Choosing moments to bound the energy of a 14-site piece of the square lattice in the Hubbard model

The sites, with one orbital each, lie on a square grid:

     1   2   3   4
 5   6       7   8
 9  10  11  12
        13  14

The 17 nearest-neighbour bonds are 1–2–3–4, 5–6, 7–8, 9–10–11–12, 13–14, 1–6, 3–7, 4–8, 5–9, 6–10, 7–12, 11–13 and 12–14. The Hamiltonian is H = −t Σ hᵢⱼ + U Σ nᵢ↑nᵢ↓, where hᵢⱼ = Σσ (c†ᵢσ cⱼσ + h.c.) hops along a bond. Here t = 1 and U = 12, so energies are in units of t.

E₀ is the lowest energy of this finite lattice model with 14 electrons. Which of 11 families of constraints raise a lower bound on it most cheaply?

Bounds are rounded outwards (lower ones down, upper ones up). Unless stated otherwise, gaps and percentages come from the printed numbers.

The one-electron levels are ±2.547, ±2.180, ±1.944, ±1.175, ±0.559, ±0.413 and ±0.341, so 14 free electrons close a shell below a gap of 0.682, at a total of −18.32. With the interaction, the best determinant found, which breaks spin symmetry with |n↑ − n↓| up to 0.97, gives E₀ ≤ −2.789, and a matrix-product state of bond dimension 200 gives E₀ ≤ −3.625. Their difference, 0.836, serves as the correlation energy.

A ground state makes the matrix ⟨A†B⟩ positive semidefinite for A, B in any list of operators, and has ⟨A†(Σnᵢ − 14)⟩ = 0, so the least ⟨H⟩ under these conditions is a lower bound. The first list has 1, cᵢσ, nᵢ, nᵢ↑nᵢ↓, cᵢ↑cᵢ↓, the spins Sᵢ and their adjoints. Averaging over spin rotations, particle–hole conjugation and the twofold symmetry of H leaves 231 unknown moments, and the bound is −18.320, which up to rounding is no better than dropping the interaction. No state has the optimal moments found. They make site 1 empty, single and double with probabilities p₀ = 0.000, p₁ = 1.000 and p₂ = 0.000, for which Cauchy–Schwarz limits √(⟨h₁₂⟩² + ⟨h₁₆⟩²) to √(8p₁)(√p₀ + √p₂) = 0.00, yet they have √(1.077² + 1.466²) = 1.82.

At site 3 the equations of motion are
  [c₃↑, H] = −c₂↑ − c₄↑ − c₇↑ + 12n₃↓c₃↑,
  [n₃↓c₃↑, H] = 12n₃↓c₃↑ − (n₃↓c₂↑ − S⁻₃c₂↓ + c†₂↓c₃↑c₃↓) − (n₃↓c₄↑ − S⁻₃c₄↓ + c†₄↓c₃↑c₃↓) − (n₃↓c₇↑ − S⁻₃c₇↓ + c†₇↓c₃↑c₃↓).
They suggest some of these 11 candidates, each taken together with adjoints, spin-rotated images and i ↔ j:
- Hubbard operators: nᵢ↓cᵢ↑ on the 14 sites
- bond hops: c†ᵢσ cⱼσ′ on the 17 bonds
- bond pairs: cᵢσ cⱼσ′ on the 17 bonds
- spin-dressed electrons: Sᶻᵢcⱼ↑ + S⁻ᵢcⱼ↓ on the 17 bonds
- pair-dressed holes: c†ⱼ↓cᵢ↑cᵢ↓ on the 17 bonds
- exchange operators: Sᵢ·Sⱼ on the 17 bonds
- distant pair dressings: c†ₖ↓cᵢ↑cᵢ↓ on the 20 pairs i, k two bonds apart
- distant hops: c†ᵢσ cₖσ′ on the 20 pairs i, k two bonds apart
- two-site density matrices: ρ ⪰ 0 on the 17 bonds
- three-site density matrices: ρ ⪰ 0 on the 26 connected triples
- stationarity conditions: ⟨[H, A†B]⟩ = 0, true of any eigenstate, for A and B of the form cᵢ↑ or nᵢ↓cᵢ↑

Each round tries every candidate left. The table gives the share of the remaining gap that it closes, and in brackets the moments that it adds. Of those that close at least 2% and a third of the round's largest share, the best per added moment is kept. A row ends when its family is kept. We stop after six rounds. Figures for sets whose bounds aren't printed use unrounded values.

candidate | round 1 | round 2 | round 3 | round 4 | round 5 | round 6
Hubbard operators | 90% (70) | 81% (60)
bond hops | 83% (377) | 68% (377) | 0% (377) | 13% (364) | 0.5% (312) | 0.3% (312)
bond pairs | 71% (146) | 48% (146) | 0% (146) | 0% (133) | 0.5% (120) | 0.3% (120)
spin-dressed electrons | 0% (242) | 36% (232) | 57% (334)
pair-dressed holes | 61% (219) | 27% (219) | 3% (321) | 1% (567) | 6% (489) | 6% (489)
exchange operators | 0% (175) | 0% (175) | 0% (175) | 0% (175) | 0% (136) | 0% (136)
distant pair dressings | 0% (330) | 12% (330) | 0.5% (450) | 1% (739) | 3% (687) | 2% (687)
distant hops | 0% (619) | 25% (619) | 0% (599) | 51% (561) | 0% (548) | 0% (548)
two-site density matrices | 47% (10)
three-site density matrices | 88% (472) | 78% (462) | 33% (442) | 55% (377)
stationarity conditions | 0% (91) | 0% (91) | 0% (66) | 0.3% (66) | 3% (53)

round | added | moments | largest block | seconds for the kept set | E₀ ≥ | gap/correlation energy
1 | two-site density matrices | 241 | 8 | 0.1 | −11.374 | 927%
2 | Hubbard operators | 301 | 14 | 0.2 | −5.080 | 174%
3 | spin-dressed electrons | 635 | 31 | 0.4 | −4.254 | 75%
4 | three-site density matrices | 1012 | 31 | 1.4 | −3.910 | 34%
5 | stationarity conditions | 1065 | 31 | 1.7 | −3.901 | 33%
6 | pair-dressed holes | 1554 | 48 | 2.8 | −3.884 | 31%

The spin-dressed electrons work together with the two-site density matrices: they raise the bound by under 0.001 in round 1, but by 2.793 in round 2. Once the Hubbard operators are in, the gain from three-site density matrices falls from 6.010 to 0.484. Leaving one family out of the final set multiplies its gap by 1.00 (two-site density matrices), 3.8 (Hubbard operators), 2.9 (spin-dressed electrons), 2.4 (three-site density matrices), 1.03 (stationarity conditions) and 1.07 (pair-dressed holes).

Here are some uncertified moments of the optima found, beside the symmetry-averaged trial state's. Some spin correlations are left out.

moment | round 1 | round 2 | round 6 | trial state
⟨n₁↑n₁↓⟩ | 0.033 | 0.022 | 0.020 | 0.018
⟨n₃↑n₃↓⟩ | 0.033 | 0.030 | 0.025 | 0.023
⟨n₄↑n₄↓⟩ | 0.033 | 0.021 | 0.018 | 0.017
⟨n₇↑n₇↓⟩ | 0.033 | 0.029 | 0.025 | 0.023
⟨n₈↑n₈↓⟩ | 0.033 | 0.021 | 0.018 | 0.017
⟨n₁₁↑n₁₁↓⟩ | 0.033 | 0.029 | 0.025 | 0.023
⟨n₁₃↑n₁₃↓⟩ | 0.033 | 0.021 | 0.018 | 0.017
⟨h₁₂⟩ | 1.000 | 0.581 | 0.527 | 0.520
⟨h₁₆⟩ | 1.000 | 0.560 | 0.455 | 0.357
⟨h₃₄⟩ | 1.000 | 0.536 | 0.416 | 0.406
⟨h₃₇⟩ | 1.000 | 0.514 | 0.390 | 0.392
⟨h₄₈⟩ | 1.000 | 0.560 | 0.485 | 0.463
⟨h₇₈⟩ | 1.000 | 0.537 | 0.422 | 0.410
⟨h₇,₁₂⟩ | 1.000 | 0.542 | 0.453 | 0.339
⟨S₁·S₂⟩ | – | – | −0.515 | −0.545
⟨S₁·S₆⟩ | – | – | −0.401 | −0.294
⟨S₃·S₄⟩ | – | – | −0.405 | −0.406
⟨S₃·S₇⟩ | – | – | −0.345 | −0.381
⟨S₄·S₈⟩ | – | – | −0.515 | −0.497
⟨S₇·S₈⟩ | – | – | −0.416 | −0.413

With the multipliers checked in interval arithmetic, the families kept give −3.884 ≤ E₀ ≤ −3.625. For other values of U, here is the bracket with the first list and Hubbard operators, and the share of it that one more family closes.

U | −8 | −2 | 1 | 2 | 4 | 8 | 16
E₀ ≤ | −61.170 | −26.406 | −15.061 | −12.406 | −8.676 | −5.170 | −2.774
E₀ ≥ | −62.908 | −27.242 | −15.368 | −13.242 | −10.297 | −6.908 | −3.978
bond hops | 0% | 0% | 0% | 0% | 0% | 0% | 0%
bond pairs | 0% | 0% | 0% | 0% | 0% | 0% | 0%
spin-dressed electrons | 9% | 11% | 40% | 50% | 52% | 55% | 58%
pair-dressed holes | 13% | 8% | 5% | 4% | 4% | 4% | 2%
exchange operators | 0% | 0% | 0% | 0% | 0% | 0% | 0%
distant pair dressings | 8% | 16% | 14% | 10% | 5% | 1% | 0.2%
distant hops | 0% | 0% | 0% | 0% | 0% | 0% | 0%
two-site density matrices | 0% | 0% | 0% | 0% | 0% | 0% | 0%
three-site density matrices | 28% | 7% | 3% | 7% | 17% | 28% | 36%
stationarity conditions | 0% | 0% | 0% | 0% | 0% | 0% | 0%